Ising model on the flattened diamond lattice: how to share the energy among clusters

The infinite flattened diamond lattice has sites (0,0,0), (1,1,1), repeated with periods (0,0,4), (2,0,2) and (0,2,2), with metric R² = 7x² + 7y² + z². Each site has a spin σ = ±1, and H = Σ J σᵢσⱼ, counting each pair once, with couplings labelled by symmetry class.

class | R² | example | pairs per site
1 | 15 | (0,0,0) to (1,1,1) | 2
2 | 16 | (0,0,0) to (0,0,4) | 1
3 | 23 | (0,0,0) to (−1,1,3) | 2

Bound the ground-state energy per site, E₀, for (J₁, J₂, J₃) = (4, 2, −1), (6, −2, −3) and (−8, 3, 7).

With spatial averages C = ⟨σᵢσⱼ⟩, the energy per site is E = 2J₁C₁ + J₂C₂ + 2J₃C₃. If a cluster's energy ε averages to E over its symmetry images, then E₀ ≥ min ε. Equal shares divide each coefficient by the number of such terms in the cluster. Optimized shares, from a linear program, move weight between terms that are congruent under the lattice's symmetries. Consistent marginals also allow differences of congruent products that are not in H, which average to zero too. Every bound is checked exactly on all states. The clusters need not be nested, and a site's letter also stands for its value.

sites | cluster | terms in C₁, C₂, C₃ | states up to symmetry
6 | a (1,1,−3), b (2,0,−2), c (0,2,−2), d (0,0,0), e (2,2,0), f (1,1,1) | 4, 1, 4 | 21
7 | a (0,0,−4), b (−1,−1,−3), c (1,1,−3), d (0,0,0), e (1,−1,3), f (−1,1,3), g (0,0,4) | 4, 2, 4 | 42
8 | a (0,0,0), b (1,1,1), c (2,0,2), d (0,2,2), e (1,−1,3), f (−1,1,3), g (0,0,4), k (1,1,5) | 8, 2, 5 | 88
11 | a (1,1,−3), b (2,0,−2), c (0,2,−2), d (0,0,0), e (2,2,0), f (1,1,1), g (2,0,2), k (0,2,2), l (0,0,4), m (2,2,4), o (1,1,5) | 8, 6, 8 | 420
12 | a (1,1,−3), b (2,0,−2), c (0,2,−2), d (1,−1,−1), e (−1,1,−1), f (0,0,0), g (1,1,1), k (2,0,2), l (0,2,2), m (1,−1,3), o (−1,1,3), p (0,0,4) | 13, 6, 8 | 1120

The 6-site cluster can be checked by hand. The table below lists its states up to symmetry and a flip of all spins, with their sums of the terms in C₁, C₂, C₃, and their energies.
For (4, 2, −1), equal shares for (C₁, C₂, C₃) are (2, 2, −1/2), which gives ε₁ ≥ −12.
For (6, −2, −3), equal shares are (3, −2, −3/2), which gives ε₂ ≥ −16.
For (−8, 3, 7), equal shares are (−4, 3, 7/2), which gives ε₃ ≥ −33.

abcdef | sums of its terms | 2ε₁ | 2ε₂ | 2ε₃
++++++ | 4, 1, 4 | 16 | 8 | 2
+++++− | 0, −1, 0 | −4 | 4 | −6
++++−+ | 2, 1, 2 | 10 | 2 | 4
++++−− | 2, −1, −2 | 6 | 22 | −36
+++−−+ | 0, 1, 0 | 4 | −4 | 6
+++−−− | 4, −1, −4 | 16 | 40 | −66
++−++− | −2, −1, 2 | −14 | −14 | 24
++−+−+ | 0, 1, 0 | 4 | −4 | 6
++−+−− | 0, −1, 0 | −4 | 4 | −6
++−−−+ | −2, 1, −2 | −2 | −10 | 8
+−−++− | −4, −1, 4 | −24 | −32 | 54
+−−−−+ | −4, 1, −4 | −8 | −16 | 10

For (4, 2, −1), take σ = −1 only where x + y − z ≡ 0, 5 mod 8 (4-site cell). Its moments (C₁, C₂, C₃) are (−1/2, −1, 1/2), so E₀ ≤ −7. The table gives a lowest state of each cluster under equal shares, and its lower bounds. Gaps, in brackets, are relative to the ordering energy (a uniformly random configuration’s energy minus this one’s), 7. An entry “same” repeats the bound to its left.

sites | lowest state | equal | optimized | marginals
6 | +−−++− | −12 (71%) | same | same
7 | +−−−−−+ | −12 (71%) | same | same
8 | +−++++−+ | −8 (14%) | −7 | same
11 | +−−++−++−−+ | −12 (71%) | same | −7
12 | +−−++−−++−−+ | −127/13 (40%) | −7 | same

So E₀ = −7. On 8 sites equal shares pick +−++++−+, which, averaged over the cluster's symmetries, gives ⟨ce⟩ = 1 but ⟨ab⟩ = −1, although these are congruent. On 11 sites optimized shares still allow +−−++−++−−+, which gives ⟨dg⟩ = 1 but ⟨bd⟩ = −1.

For (6, −2, −3), take σ = +1 only where z ≡ 0 mod 3 (6-site cell). Its moments are (−1/3, −1/3, 1), so E₀ ≤ −28/3. Gaps, in brackets, are relative to the ordering energy, 28/3.

sites | lowest state | equal | optimized | marginals
6 | +−−++− | −16 (71%) | same | same
7 | +−−−−−+ | −16 (71%) | same | same
8 | +−++++−+ | −10 (7.1%) | −28/3 | same
11 | +−−++−++−−+ | −16 (71%) | same | −28/3
12 | +−−++−−++−−+ | −145/13 (20%) | −28/3 | same

So E₀ = −28/3.

For (−8, 3, 7), take σ = −1 only where z ≡ 0, 1, 2 mod 6 (6-site cell). Its moments are (1/3, −1/3, −1), so E₀ ≤ −61/3. Gaps, in brackets, are relative to the ordering energy, 61/3.

sites | lowest state | equal | optimized | marginals
6 | +++−−− | −33 (62%) | same | same
7 | +++−+++ | −33 (62%) | same | same
8 | ++++−−−− | −25 (23%) | −61/3 | same
11 | +++−−−−−+++ | −33 (62%) | same | −61/3
12 | ++++++−−−−−− | −306/13 (16%) | −61/3 | same

So E₀ = −61/3.

The linear programs for the two largest clusters took 0.1 s on 11 sites and 0.4 s on 12 sites.